Band bottom of a base-centred orthorhombic array of quantum dots with space group Cmcm

A particle in the infinite continuum has H = −∇²/(4π²) + V. The cell is spanned by perpendicular vectors of lengths 1, 0.8 and 1.25, with the extra translation (1/2, 1/2, 0). With centres in fractional coordinates, V = −3 in balls of radius 0.14 centred at (1/4, 1/4, 1/4), (1/4, 1/4, 3/4), (1/4, 3/4, 1/4) and (1/4, 3/4, 3/4); V = −1.5 in balls of radius 0.09 centred at (0, 1/8, 0.6), (0, 1/8, 0.9), (0, 7/8, 0.1) and (0, 7/8, 0.4); and V = 0 elsewhere. Bound its least energy E₀.

Bounds are rounded outwards (lower ones down, upper ones up), and each term in a sum's upper bound is rounded up. Percentage widths come from the printed numbers.

The balls fill f = 8×(4π/3)×0.14³ ≈ 0.091952323 and 8×(4π/3)×0.09³ ≈ 0.024429024 of the cell. So ⟨V⟩ ≈ −0.312501, its variance is σ² ≈ 0.7849, and −3 ≤ E₀ ≤ −0.312. Wave vectors are listed in the reciprocal basis, so exp(2πi G·r) is periodic for integers G = (h, j, l) with h + j even, and |G|² = h² + 1.5625j² + 0.64l². The ground state is periodic, and every wave but the constant has kinetic energy t = |G|² ≥ 0.64. Temple's bound fails, since 0.64 − 3 doesn't exceed ⟨V⟩. Capping all those t at 0.64 lowers H to 0.64 + V minus 0.64 times the projector on the constant. So E is a lower bound if 0.64 + V − E is positive, with harmonic mean at least 0.64. At E = −2.434 that mean is 1/(0.091952323/0.074 + 0.024429024/1.574 + 0.883618653/3.074) ≈ 0.6470.

The Fourier coefficients are V(G) = Σ V f F S, where F = 3(sin x − x cos x)/x³ at x = 2π|G| × radius, and S is the mean of exp(−2πi G·r) over the centres. Let w sum |V(G)|² over a set of equivalent G, so that by Parseval the w total σ². Among the first shells, it vanishes for (0, 0, 1), (2, 0, 1) and (0, 0, 3). Off the constant, H ≥ t − 3, so by the Schur complement any E below −2.36 with Σ w/(t − 3 − E) ≤ ⟨V⟩ − E is a lower bound. Try E = −2.361, with F and w calculated from unrounded values:

G | count | t | x | F | S | w | w/(t − 0.639) ≤
(0, 0, 2) | 2 | 2.56 | 1.41, 0.90 | 0.815, 0.920 | −1, 0.309 | 0.092035 | 0.0480
(1, 1, 0) | 4 | 2.5625 | 1.41, 0.91 | 0.815, 0.920 | 0, 0.707 | 0.002275 | 0.0012
(1, 1, 1) | 8 | 3.2025 | 1.57, 1.01 | 0.773, 0.901 | 0, 0.416 | 0.001507 | 0.0006
(2, 0, 0) | 2 | 4 | 1.76, 1.13 | 0.723, 0.878 | −1, 1 | 0.055929 | 0.0167
(1, 1, 2) | 8 | 5.1225 | 1.99, 1.28 | 0.656, 0.845 | 0, 0.219 | 0.000367 | 0.0001

The remaining 0.6328, or 81% of σ², has t ≥ 6.25 and adds at most 0.1128. The total, 0.1794, is under ⟨V⟩ − E ≥ 2.0484, so E₀ ≥ −2.361, which beats −2.434.

Now keep all waves below t = Λ, and write [g] for a function's matrix in them. Schur's bound subtracts ([V²] − [V]²)/(Λ − 3 − E) from [V]. Capping the kinetic energy at Λ replaces [V] by [1/(Λ + V − E)]⁻¹ − Λ + E, since a positive g is at least [1/g]⁻¹. Either way, E is a lower bound if t plus that matrix has no eigenvalue below E.

waves | Λ | Ritz (upper) | Schur | capped | width/(⟨V⟩ − E₀) | time
1 | 0.640 | −0.31 | −2.70 | −2.44 | 1455% | 23 ms
17 | 4 | −0.35 | −0.87 | −0.75 | 273% | 26 ms
43 | 8.32 | −0.40 | −0.55 | −0.52 | 82% | 45 ms
157 | 17.6 | −0.454 | −0.478 | −0.476 | 15% | 0.1 s
399 | 33.3 | −0.4568 | −0.4663 | −0.4659 | 6.2% | 1.0 s
979 | 61.6 | −0.4589 | −0.4624 | −0.4623 | 2.3% | 9.2 s

So −0.4623 ≤ E₀ ≤ −0.4589. The table's percentages take ⟨V⟩ − E₀ as 0.146399. From 157 waves on, the width falls about as Λ^−1.5. The Ritz state has kinetic energy 0.20, and 21% and 2.1% of its weight in the two sets of balls, which fill 9.2% and 2.4%.

Second-order perturbation theory has Σw/t ≈ 0.03595 + 0.00089 + 0.00047 + 0.01398 + 0.00007, plus at most 0.1013. Its energy, in [−0.466, −0.363], isn't placed on either side of E₀ by these bounds.

At other strengths:

V scaled by | ⟨V⟩ | capped, one wave | E₀ from 399 waves
−1 | 0.313 | 0.060 | [0.2325, 0.2363]
0.25 | −0.078 | −0.277 | [−0.0855, −0.0850]
1 | −0.313 | −2.434 | [−0.4659, −0.4568]
4 | −1.250 | −11.422 | [−5.52, −5.30]